Raising a lower bound a few Pauli strings at a time: one B=N bond and one B–H σ bond of the molecule B=NBC

The molecule CH₅B₂N (SMILES B=NBC, with its heavy atoms numbered from the left). Bond lengths in Å: B1–N 1.25; B1–H5 1.14. We keep 6 electrons in 6 delocalized RHF/6-31G orbitals, named by their main parts, and freeze the other 22. Filled in the mean field: 1 = σ(B1–N), 2 = σ(B1–H5), 3 = π(B1–N). Empty: 4 = π*(B1–N), 5 = σ*(B1–H5) + σ*(B1–N), 6 = σ*(B1–H5) − σ*(B1–N).

We keep only the states in which each of the orbital pairs (1, 6), (2, 5) and (3, 4) holds one up and one down electron. Each electron is then a qubit, which is 0 in the first orbital of its pair and 1 in the second. Qubits 1, 2 and 3 are the pairs' up electrons, and 4, 5 and 6 their down electrons. Leaving out states can only raise the energy, so a lower bound for these qubits is not one for the whole active space. In Pauli strings, with rounded coefficients in millihartree and without its constant or any very small terms, H is defined as the average of this sum and its image under the exchange of qubits 1 ↔ 4, 2 ↔ 5 and 3 ↔ 6:
−150 X1 − 1797 Z1 − 67 X2 − 630 Z2 + 147 X3 − 470 Z3 − 44 X1X2 + 9 X1Z2 − 14 Y1Y2 + 21 Z1X2 − 53 Z1Z2 − 82 X1X3 + 54 X1Z3 + 14 Y1Y3 − 52 Z1X3 + 19 Z1Z3 + 90 X1X4 + 48 X1Z4 + 40 Z1Z4 + 13 X1X5 − 25 X1Z5 + 52 Z1X5 − 38 Z1Z5 − 130 X1X6 + 64 X1Z6 − 55 Z1X6 + 46 Z1Z6 − 21 X2X3 + 25 X2Z3 + 3 Y2Y3 + 37 Z2X3 − 27 Z2Z3 + 109 X2X5 − 28 X2Z5 + 23 Z2Z5 + 2 X2X6 − 3 X2Z6 + 33 Z2X6 − 25 Z2Z6 + 96 X3X6 − 109 X3Z6 + 39 Z3Z6

E₀ is the lowest eigenvalue of this H. Its energy is linear in the moments, the expectation values of Pauli strings. As H is real, we can take the state to be real, so that strings with an odd number of Y's have moment zero. We also average the state over the exchange, so that a string and its image have the same moment. Minimizing ⟨H⟩ over all values of the moments that meet a chosen set of necessary conditions is a semidefinite program, and gives a lower bound (the moment or sum-of-squares hierarchy, or bootstrap).

The conditions that we impose are:
- Box bounds: every moment is within ±1.
- The square O†O has ⟨O†O⟩ ≥ 0 for every real combination O of the operators in a chosen basis, so that their moment matrix ⟨A†B⟩ is positive semidefinite. The basis can hold 1 and any string on one or two qubits, times i if it has an odd number of Y's. Products follow from X² = Y² = Z² = 1, XY = iZ, YZ = iX and ZX = iY. A moment enters the program when it first appears in H or in a condition, so a larger basis can bring new unknowns. So we test a candidate on the known part of its matrix, leaving out the operators whose products with it are new moments.

This H is small enough to diagonalize, so we do that first. To make a trial state, we take the main kets of the exact lowest state, and optimize and round their amplitudes. This trial state, which we don't normalize, gives an upper bound. Its kets give the qubits in order, with Z = 1 on 0 and Z = −1 on 1.
ψ = 1000|000000⟩ − 107|001001⟩ − 71|010010⟩ + 28|001000⟩ + 28|000001⟩ + 27|001100⟩ + 27|100001⟩ − 24|100100⟩ + 17|101000⟩ + 17|000101⟩ + 13|011000⟩ + 13|000011⟩ + 8|011011⟩ + 7|110000⟩ + 7|000110⟩ − 6|101001⟩ − 6|001101⟩ − 5|011010⟩ − 5|010011⟩ − 4|010100⟩ − 4|100010⟩ − 4|001010⟩ − 4|010001⟩ + 3|010000⟩ + 3|000010⟩ + 3|101101⟩ + 2|110110⟩ − 2|011110⟩ − 2|110011⟩ − |111010⟩ − |010111⟩
Its energy is U ≈ −2898.859, and its correlation energy, counted from its first ket, is 26. By the gap we mean U minus the lower bound, and by a gain or loss a rise or fall of the lower bound. We also use E₀ to judge our progress and decide when to stop.

We start with these operators in the basis:
Basis: 1
The bound is then −4804.

At each step we look for single operators or small groups that would rule out the current minimizer, and shortlist them, mainly by cheap estimates that use ψ. We try each candidate by solving again, and keep the one that raises the bound most per operator. Those that we show or work through are picked afterwards: the winner, and a sample that favours large gains and violations. Choices are made before rounding, and ties or very near ties are broken arbitrarily. Gains, losses and computed bounds follow from the rounded gaps, so a very small gain or loss shows as zero. Moments, matrix entries, weights and other diagnostics are each rounded from unrounded values, so they can disagree in the last digits, or show as zero when small. Numbers are computed in floating point unless they are called proved. Proved bounds are rounded outwards, and the windows between them come from the printed numbers, as do percentages. By the minimizer we mean the optimal moments, taken near their analytic centre if they aren't unique.

The dual solution is a certificate: it writes ⟨H⟩ as the bound plus nonnegative terms, such as weighted squares. A term's slack is its value in ψ, so the slacks add up to the gap and show where the bound, or ψ, falls short. In a tight certificate, an operator's square can therefore have a large weight only if the operator nearly annihilates ψ. A certificate's split into squares isn't unique, so squares that we quote in different places can come from different splits. In tables, O combines the new operators, and perhaps some already in the basis, so that its square has a negative average at the minimizer.

Step 1. The gap is 1905. We try 13 candidates, and show 6.
Terms with most slack, taking at most one from each block: 147(1 + ⟨X3⟩) has 154; 150(1 − ⟨X1⟩) has 149.
The off-diagonal moments that lower the minimizer's energy most, relative to ψ, are ⟨X3⟩ = −1 (0.05 in ψ; coefficient 147 in ⟨H⟩, counting every term with this moment), ⟨X1⟩ = 1 (0.00 in ψ; coefficient −150 in ⟨H⟩), ⟨X1X6⟩ = 1 (0.05 in ψ; coefficient −130 in ⟨H⟩) and ⟨X3Z6⟩ = 1 (0.06 in ψ; coefficient −109 in ⟨H⟩).
add | O | ⟨O†O⟩ | in ψ | gain
X1, X3, Z6 | X1 − X3 + Z6 − 1 | −8.0 | 2.0 | 420
X1, X4, X6 | X1 + X4 − X6 − 1 | −8.0 | 3.8 | 350
X1, X1X3, X1Z6 | X1 + X1X3 − X1Z6 − 1 | −8.0 | 2.0 | 420
Z3, X4, X6 | Z3 + X4 − X6 − 1 | −8.0 | 2.0 | 420
X6, Z3X6, Z4X6 | X6 − Z3X6 − Z4X6 + 1 | −8.0 | 1.9 | 383
Z3X6, Z4X6, Z5X6 | Z3X6 + Z4X6 − Z5X6 − 1 | −8.0 | 1.9 | 154
We keep X1, X3 and Z6.

Step 2. The gap is 1485. We try 29 candidates, and show 7.
The minimizer has ⟨X1Z3⟩ = −1 (0.00 in ψ; coefficient 54 in ⟨H⟩), ⟨X1⟩ = 0.94 (0.00 in ψ; coefficient −150 in ⟨H⟩) and ⟨Z3⟩ = 0.99. For O = X4 + Z6 − 1,
⟨O†O⟩ = 3 + 2⟨X1Z3⟩ − 2⟨X1⟩ − 2⟨Z3⟩ = 3.00 − 2.00 − 1.88 − 1.98 = −2.86, against 1.0 in ψ.
Adding X4 would constrain ⟨X1X6⟩, ⟨X1X4⟩ and ⟨X1Z3⟩, whose box-bound terms have slack 124 + 86 + 54 = 264. It gains 224.
Other candidates:
add | O | ⟨O†O⟩ | in ψ | gain
Z1 | Z1 + Z6 − 1 | −3.0 | 1.0 | 190
Z2 | X1 + Z2 − Z6 | −2.9 | 1.1 | 57
Z3 | Z3 + Z6 − 1 | −3.0 | 1.1 | 163
Z4 | Z4 + Z6 − 1 | −3.0 | 1.0 | 136
iX3Y6 | Z6 + 0.7 iX3Y6 − 0.7 | −0.81 | 0.33 | 87
X5Z6 | Z6 − X5Z6 − 1 | −3.0 | 1.1 | 50
We keep X4.

Step 3. The gap is 1261. We try 29 candidates, and show 12.
Terms with most slack: the square of X3 − X4 − 0.68 Z6 + 0.9 + … with weight 68 has 155; 109(1 + ⟨X2X5⟩) has 94; 46(1 + ⟨Z1Z6⟩) has 91.
(a) The minimizer has ⟨X2⟩ = 1 (0.01 in ψ; coefficient −67 in ⟨H⟩), ⟨X2X3⟩ = 1 (0.03 in ψ; coefficient −21 in ⟨H⟩) and ⟨X3⟩ = −0.91 (0.05 in ψ; coefficient 147 in ⟨H⟩). For O = X2 − X3 − 1,
⟨O†O⟩ = 3 − 2⟨X2X3⟩ − 2⟨X2⟩ + 2⟨X3⟩ = 3.00 − 2.00 − 2.00 − 1.82 = −2.82, against 3.0 in ψ.
Adding X2 would constrain ⟨X2⟩, ⟨X1X2⟩, ⟨X2X3⟩, ⟨X1X5⟩ and ⟨X2Z6⟩, whose box-bound terms have slack 67 + 43 + 20 + 13 + 3 = 146. It gains 71.
(b) The minimizer has ⟨Z2X3⟩ = −1 (0.05 in ψ; coefficient 37 in ⟨H⟩), ⟨X1Z5⟩ = 1 (0.00 in ψ; coefficient −25 in ⟨H⟩) and ⟨X1X6⟩ = 0.75 (0.05 in ψ; coefficient −130 in ⟨H⟩). For O = Z2 + 0.9 X3 − 0.9 X4,
⟨O†O⟩ = 2.62 + 1.8⟨Z2X3⟩ − 1.8⟨X1Z5⟩ − 1.62⟨X1X6⟩ = 2.62 − 1.80 − 1.80 − 1.22 = −2.20, against 2.6 in ψ.
Adding Z2 would constrain ⟨Z2X3⟩, ⟨X1Z5⟩, ⟨X1Z2⟩ and ⟨Z2⟩, whose box-bound terms have slack 39 + 25 + 9 + 7 = 80. It gains 43.
Gains from other candidates: Z1 → 209; Z1, X2 and Z4 → 531; Z1 and Z4 → 363; Z1, Z4 and X5 → 527; iY4 → 89; X5 → 92; X2X3 → 34; Z3Z6 → 87; Z4Z6 → 42; Z5X6 → 30.
We keep Z1. To see why Z1 and the constant go together, note that Z1|000000⟩ = |000000⟩. So this ket of ψ is annihilated by Z1 − 1. Its square averages to 0.007 in ψ, against 1.0 for Z1 alone. The new certificate has Z1 in the square of Z1 − 0.03 X3 + 0.03 X4 − 1.02 + …, with weight 878, and its cross terms with Z1 supply all of the coefficient −52 of ⟨Z1X3⟩ in ⟨H⟩.

Step 4. The gap is 1052. We try 30 candidates, and show 7.
Off the diagonal, the energy is lowered most by ⟨X1X6⟩ = 0.82 (0.05 in ψ; coefficient −130 in ⟨H⟩), ⟨X2X5⟩ = −1 (−0.14 in ψ; coefficient 109 in ⟨H⟩) and ⟨X3X6⟩ = −1 (−0.21 in ψ; coefficient 96 in ⟨H⟩).
The minimizer has ⟨Z1X2⟩ = −1 (0.01 in ψ; coefficient 21 in ⟨H⟩), ⟨X2⟩ = 1 (0.01 in ψ; coefficient −67 in ⟨H⟩) and ⟨Z1⟩ = 1.00. For O = Z1 − Z1X2 − 1,
⟨O†O⟩ = 3 − 2⟨X2⟩ − 2⟨Z1⟩ + 2⟨Z1X2⟩ = 3.00 − 2.00 − 2.00 − 2.00 = −3.00, against 1.0 in ψ.
Adding Z1X2 would bring in the new moments ⟨Z1X2X4⟩, ⟨Z1X2X3⟩ and ⟨Z1X2Z6⟩, and constrain ⟨X2⟩ and ⟨Z1X2⟩, whose box-bound terms have slack 67 + 21 = 88. It gains 42.
Other candidates:
add | O | ⟨O†O⟩ | in ψ | gain
X2 | Z1 + X2 − 1 | −3.0 | 1.0 | 94
X2, Z2, Z4 | Z4 + 0.8 Z1 + 0.8 X2 − 0.8 Z2 − 0.8 X3 | −8.1 | 2.2 | 406
Z2, Z4, X5 | Z1 − Z2 + Z4 + X5 | −8.0 | 2.1 | 441
Z4 | Z1 + Z4 − 1 | −3.0 | 1.0 | 154
Z5 | Z5 + 0.8 X3 − 0.8 Z6 | −1.2 | 0.74 | 63
X1X2 | X1X2 − 0.7 X1 − 0.7 | −0.83 | 2.0 | 44
We keep Z4. Note that Z4|000000⟩ = |000000⟩. So this ket of ψ is annihilated by Z4 − 1. Its square averages to 0.007 in ψ, against 1.0 for Z4 alone. The new certificate has Z4 in the square of Z4 + 0.08 X4 − 0.06 X3 − 1.03 + …, with weight 430, and its cross terms with Z4 supply all of the coefficient −55 of ⟨Z1X6⟩ in ⟨H⟩.

Step 5. The gap is 898. We try 29 candidates, and show 10.
Terms with most slack: the square of X4 − 0.9 X3 + 0.62 Z6 − 0.83 + … with weight 74 has 163; 109(1 + ⟨X2X5⟩) has 94; 39(1 + ⟨Z3Z6⟩) has 78.
The minimizer has ⟨Z1X2⟩ = −1 (0.01 in ψ; coefficient 21 in ⟨H⟩), ⟨X2⟩ = 1 (0.01 in ψ; coefficient −67 in ⟨H⟩) and ⟨Z1⟩ = 1.00. For O = X4 + iY4 − iY4X5,
⟨O†O⟩ = 3 − 2⟨Z1⟩ + 2⟨Z1X2⟩ − 2⟨X2⟩ = 3.00 − 2.00 − 2.00 − 2.00 = −3.00, against 1.0 in ψ.
Adding iY4 and iY4X5 would constrain ⟨X2⟩, ⟨X1X2⟩ and ⟨Z1X2⟩, whose box-bound terms have slack 67 + 43 + 21 = 131. They gain 158, and separately they gain 74 and 63.
Other candidates:
add | O | ⟨O†O⟩ | in ψ | gain
X2 | Z1 + X2 − 1 | −3.0 | 1.0 | 168
Z2, Z5, X6 | Z2 + X3 + Z5 + X6 | −8.0 | 6.0 | 187
Z3 | Z1 − Z3 − Z6 | −3.0 | 1.1 | 81
X5 | Z1 + X5 − 1 | −3.0 | 1.0 | 164
Z1X2 | Z1 − Z1X2 − 1 | −3.0 | 1.0 | 42
Z1X5 | Z1 − Z1X5 − 1 | −3.0 | 1.0 | 104
iZ2Y4 | Z4 − iZ2Y4 − 0.6 X4 − 0.6 | −1.7 | 0.34 | 57
X3Z5 | X3Z5 − 0.9 X3 + 0.9 | −2.0 | 0.85 | 46
Z4X5 | Z4 − Z4X5 − 1 | −3.0 | 1.0 | 42
We keep X2.

Step 6. The gap is 730. We try 29 candidates, and show 11.
(a) The minimizer has ⟨Z2X6⟩ = −1 (0.05 in ψ; coefficient 33 in ⟨H⟩), ⟨Z2X3⟩ = −1 (0.05 in ψ; coefficient 37 in ⟨H⟩), ⟨Z2Z5⟩ = −1 (1.00 in ψ) and ⟨X3X6⟩ = −1. For O = Z2 + X3 + Z5 + X6,
⟨O†O⟩ = 4 + 4⟨Z2X3⟩ + 2⟨Z2Z5⟩ + 4⟨Z2X6⟩ + 2⟨X3X6⟩ = 4.00 − 4.00 − 2.00 − 4.00 − 2.00 = −8.00, against 6.0 in ψ.
Adding Z2, Z5 and X6 would constrain ⟨X3X6⟩, ⟨Z2Z5⟩, ⟨Z2X3⟩, ⟨Z2X6⟩ and 7 more, whose box-bound terms have slack 76 + 46 + 39 + 35 + 72 = 268. They gain 232, and separately they gain 84, 98 and 46.
(b) The minimizer has ⟨Z3Z6⟩ = −1 (0.99 in ψ) and ⟨Z3⟩ = 0.99. For O = Z3 + Z6 − 1,
⟨O†O⟩ = 3 + 2⟨Z3Z6⟩ − 4⟨Z3⟩ = 3.00 − 2.00 − 3.96 = −2.96, against 1.1 in ψ.
Adding Z3 would constrain ⟨Z3Z6⟩ and ⟨X2Z3⟩, whose box-bound terms have slack 78 + 25 = 103. It gains 113.
Gains from other candidates: Z2 → 84; Z2, Z3 and Z5 → 297; Z2 and Z5 → 190; iY4 → 65; Z5 → 98; iY1Z2 → 63; iZ2Y4 → 57; X3Z5 → 45; Z3Z6 → 92.
We keep Z3. Note that Z3|000000⟩ = |000000⟩. So this ket of ψ is annihilated by Z3 − 1. Its square averages to 0.053 in ψ, against 1.0 for Z3 alone. The new certificate has Z3 in the square of Z3 − 0.4 X1 + 0.17 X2 − 1.21 + …, with weight 72, and its cross terms with Z3 supply all of the coefficient 25 of ⟨X2Z3⟩ in ⟨H⟩.

Step 7. The gap is 617. We try 29 candidates, and show 6.
Terms with most slack: the square of X4 − 0.97 X3 + 0.91 Z6 − 0.92 + … with weight 65 has 150; 109(1 + ⟨X2X5⟩) has 94; 96(1 + ⟨X3X6⟩) has 76.
Off the diagonal, the energy is lowered most by ⟨X1X6⟩ = 0.81 (0.05 in ψ; coefficient −130 in ⟨H⟩), ⟨X2X5⟩ = −1 (−0.14 in ψ; coefficient 109 in ⟨H⟩) and ⟨X3X6⟩ = −1 (−0.21 in ψ; coefficient 96 in ⟨H⟩).
add | O | ⟨O†O⟩ | in ψ | gain
iY1 | X1 + 0.8 iY1 − 0.7 X2 | −0.69 | 0.51 | 66
Z2 | Z2 + 0.9 X3 − 0.9 X4 | −2.3 | 2.6 | 81
Z5 | Z5 − 0.7 X2 − 0.7 Z6 + 0.6 X3 | −2.6 | 1.0 | 102
Z1Z2, Z1Z5 | Z1Z2 + Z1Z5 − 1 | −3.0 | 1.1 | 52
X3Z5 | X3Z5 − 0.7 X3 + 0.7 | −0.92 | 0.61 | 34
X3X6 | Z3 − X3X6 − 1.4 | −1.6 | 0.65 | 84
We keep Z5. Note that Z5|000000⟩ = |000000⟩. So this ket of ψ is annihilated by Z5 − 1. Its square averages to 0.021 in ψ, against 1.0 for Z5 alone. The new certificate has Z5 in the square of Z5 − 0.07 Z4 + 0.04 X3 − 0.81 + …, with weight 387, and its cross terms with Z5 supply all of the coefficient 33 of ⟨Z2X6⟩ in ⟨H⟩.

Step 8. The gap is 515. We try 30 candidates, and show 12.
(a) The minimizer has ⟨X2X5⟩ = −1 (−0.14 in ψ; coefficient 109 in ⟨H⟩) and ⟨Z2Z6⟩ = 1.00. For O = Z5 − 0.7 Z3 + 0.7 iX2Y5,
⟨O†O⟩ = 1.98 − 1.4⟨Z2Z6⟩ + 1.4⟨X2X5⟩ = 1.98 − 1.40 − 1.40 = −0.82, against 0.43 in ψ.
Adding iX2Y5 would constrain ⟨X2X5⟩, whose box-bound term has slack 94. It gains 102.
(b) The minimizer has ⟨Z2⟩ = 1.00. For O = Z5 − X2X5 − 1.4,
⟨O†O⟩ = 3.96 − 2.8⟨Z2⟩ + 2.8⟨X2X5⟩ = 3.96 − 2.80 − 2.80 = −1.64, against 0.79 in ψ.
Adding X2X5 would bring in 4 new moments, and constrain ⟨X2X5⟩, whose box-bound term has slack 94. It gains 101.
Gains from other candidates: Z2 → 82; X6 → 78; iY1Z2 → 73; iY1Z2 and iY1Z5 → 138; Z1Z2 and Z1Z5 → 47; iZ2Y3 → 94; X3X6 → 85; iX3Y6 → 82; Z5X6 → 36; iZ5Y6 → 35.
We keep iX2Y5. The new certificate has iX2Y5 in the square of Z5 + 0.14 iX2Y5 − 0.07 Z4 − 0.81 + …, with weight 391, and its cross terms with iX2Y5 supply all of the coefficient 109 of ⟨X2X5⟩ in ⟨H⟩.

Step 9. The gap is 413. We try 29 candidates, and show 7.
Terms with most slack: the square of X4 − 0.96 X3 + 0.89 Z6 − 0.93 + … with weight 65 has 150; 96(1 + ⟨X3X6⟩) has 76; 23(1 + ⟨Z2Z5⟩) has 46.
Off the diagonal, the energy is lowered most by ⟨X1X6⟩ = 0.75 (0.05 in ψ; coefficient −130 in ⟨H⟩), ⟨X3X6⟩ = −1 (−0.21 in ψ; coefficient 96 in ⟨H⟩), ⟨X1X2⟩ = 0.99 (0.01 in ψ; coefficient −44 in ⟨H⟩) and ⟨X1X4⟩ = −0.49 (−0.05 in ψ; coefficient 90 in ⟨H⟩).
add | O | ⟨O†O⟩ | in ψ | gain
Z2 | Z2 + Z5 − 1 | −2.9 | 1.0 | 81
X6 | X2 − 0.9 X1 + 0.9 X6 | −2.2 | 2.5 | 78
iZ2Y3 | Z3 + iZ2Y3 + 0.6 X3 − 0.6 Z6 | −1.7 | 0.42 | 92
X3X6 | Z3 − X3X6 − 1.4 | −1.6 | 0.65 | 85
iX3Y6 | Z6 − 0.7 Z4 + 0.7 iX3Y6 | −0.82 | 0.33 | 81
iY3X6 | Z3 − 0.7 Z1 + 0.7 iY3X6 | −0.82 | 0.33 | 81
iZ5Y6 | Z6 − 0.7 Z4 + 0.7 iZ5Y6 | −0.82 | 0.69 | 35
We keep iZ2Y3. Note that iZ2Y3|000000⟩ = −X3|000000⟩. So this ket of ψ is annihilated by iZ2Y3 + X3. Its square averages to 0.073 in ψ, against 1.0 for iZ2Y3 alone. The new certificate has iZ2Y3 in the square of X3 + 0.9 iZ2Y3 − 0.88 X4 + 0.3 Z3 + …, with weight 68, and its cross terms with iZ2Y3 supply all of the coefficient 37 of ⟨Z2X3⟩ in ⟨H⟩.

Step 10. The gap is 321. We try 29 candidates, and show 7.
add | O | ⟨O†O⟩ | in ψ | gain
iY1 | X1 + 0.7 iY1 + 0.7 X4 | −0.82 | 0.52 | 94
Z2 | Z2 + Z5 − 1 | −2.9 | 1.0 | 51
Z2, iX1Y2, iY1X2 | Z1 − Z2 + iX1Y2 − iY1X2 | −7.5 | 0.05 | 99
iY1Z2 | X1 − X2 + iY1Z2 | −2.8 | 1.0 | 84
iY1Z4, iY2Z4 | X1 + iY1Z4 − iY2Z4 − 0.9 X2 | −3.6 | 0.04 | 78
iX3Y6 | Z6 − 0.7 Z4 + 0.7 iX3Y6 | −0.75 | 0.33 | 74
iY3X6 | Z3 − 0.7 Z5 + 0.7 iY3X6 | −0.78 | 0.34 | 78
We keep iY1.

Steps 11 to 30, showing only what we keep:
step | gap | add | O | ⟨O†O⟩ | in ψ | gain
11 | 227.4 | X6 | X6 + 0.8 X3 + 0.8 iZ2Y3 + 0.7 X2 | −1.3 | 1.2 | 106.9
12 | 120.5 | iY3Z5 | X3 + iZ2Y3 + iY3Z5 | −2.7 | 1.1 | 61.9
13 | 58.6 | iZ1Y2 | iZ1Y2 − 0.7 X1 + 0.7 X2 | −0.81 | 0.60 | 28.4
14 | 30.2 | iY3 | iY1 + 0.7 X1 + 0.7 iY3 | −0.81 | 0.53 | 20.2
15 | 9.95 | X3X6 | Z3 + Z6 − 0.6 X3X6 − 2 | −0.33 | 0.059 | 3.90
16 | 6.05 | X5 | X1 + iY1 + 0.9 X2 + 0.9 iZ1Y2 + 0.3 X5 + 0.2 X4 | −0.10 | 0.061 | 2.39
17 | 3.66 | Z2Z5 | Z5 − 0.5 Z2Z5 + 0.2 iX2Y5 − 0.5 | −0.021 | 0.0040 | 1.47
18 | 2.188 | iY2 | X2 + iY2 + 0.34 Z3 − 0.34 Z6 + 0.14 X5 | −0.0048 | 0.0017 | 0.485
19 | 1.703 | iY3X6 | Z4 + X3X6 + 0.9 iY3X6 − 0.8 Z2Z5 | −0.11 | 0.018 | 0.345
20 | 1.358 | Z2 | Z2 − Z5 + 0.9 X1 + 0.9 iY1 | −0.058 | 0.0072 | 0.367
21 | 0.991 | Z1Z4 | Z1 + Z4 − Z1Z4 − 1 | −0.032 | 0.0092 | 0.274
22 | 0.717 | iY6 | X2 + iY2 − 0.9 X6 − 0.9 iY6 − 0.2 X3 + 0.2 X5 | −0.052 | 0.0081 | 0.188
23 | 0.529 | iX3Y4 | Z4 − 0.9 Z2Z5 + 0.8 Z3 − 0.2 X3X6 − 0.1 iX3Y4 − 0.9 | −0.0047 | 0.011 | 0.149
24 | 0.380 | X1Z4 | X1 + 0.7 iY1 − 0.3 X1Z4 + 0.05 X4 − 0.04 X6 + 0.03 iY3 | −0.00034 | 0.00078 | 0.066
25 | 0.314 | iZ2Y5 | X5 + X1Z4 + iZ2Y5 − 0.9 X1 | −0.11 | 0.018 | 0.066
26 | 0.248 | Y2Y5 | iX2Y5 − Y2Y5 + 0.14 Z5 − 0.03 iX3Y4 + 0.03 iY3X6 | −0.00073 | 0.0029 | 0.020
27 | 0.228 | Z1X2 | Z1X2 + 0.97 iZ1Y2 + 0.77 iZ2Y3 − 0.74 iY3Z5 − 0.15 iZ2Y5 | −0.0020 | 0.0016 | 0.024
28 | 0.204 | iX1Y3 | (no short one found with round coefficients and a sizeable violation) | – | – | 0.024
29 | 0.180 | iY5X6 | (no short one found with round coefficients and a sizeable violation) | – | – | 0.013
30 | 0.167 | iY1Z5 | (no short one found with round coefficients and a sizeable violation) | – | – | 0.012

With 32 operators added, the bound is −2899.014 and the gap is 0.155. We stop here to keep the program small.

Putting every allowed operator into the basis would leave a gap of 0.037.

To see which of the first 18 choices still matter, we take each out of the final basis in turn:
operators | gain when added | loss if removed now
X1, X3, Z6 | 420 | 234.5
X4 | 224 | 88.4
Z1 | 209 | 0.016
Z4 | 154 | 0.168
X2 | 168 | 0.169
Z3 | 113 | 80.1
Z5 | 102 | 0.218
iX2Y5 | 102 | 0.080
iZ2Y3 | 92 | 0.004
iY1 | 94 | 8.86
X6 | 106.9 | 8.14
iY3Z5 | 61.9 | 0.005
iZ1Y2 | 28.4 | 0.020
iY3 | 20.2 | 0.449
X3X6 | 3.90 | 0.001
X5 | 2.39 | 0.158
Z2Z5 | 1.47 | 0.010
iY2 | 0.485 | 0.156

The sum-of-squares certificate for the conditions that we chose, rounded to rational numbers and verified in exact arithmetic, proves E₀ ≥ −2899.014. These are some of its main squares:
weight | operator | slack
901 | X1 + 0.96 iY1 − 0.06 X6 − 0.07 + … | 0.039
295 | X2 + 0.99 iY2 − 0.21 iX2Y5 + 0.19 Y2Y5 + … | 0.035
93 | X3 + 0.95 iY3 − 0.57 Z3 + 0.83 + … | 0.043
49 | iY6 + 0.98 X6 − 0.4 Z3 + 0.66 + … | 0.017
11 | iZ1Y2 + 0.99 Z1X2 − 0.33 iZ2Y5 + 0.33 Z2Z5 + … | 0.005
7.1 | Z5 − 0.71 Z2Z5 + 0.58 iX2Y5 − 1.01 + … | 0.004

With the trial state, we have proved −2899.014 ≤ E₀ ≤ −2898.858, a window of 0.156, or 0.60% of ψ's correlation energy. Our earlier diagonalization gave E₀ ≈ −2898.896, so the lower bound is off by 0.118 and the upper by 0.038.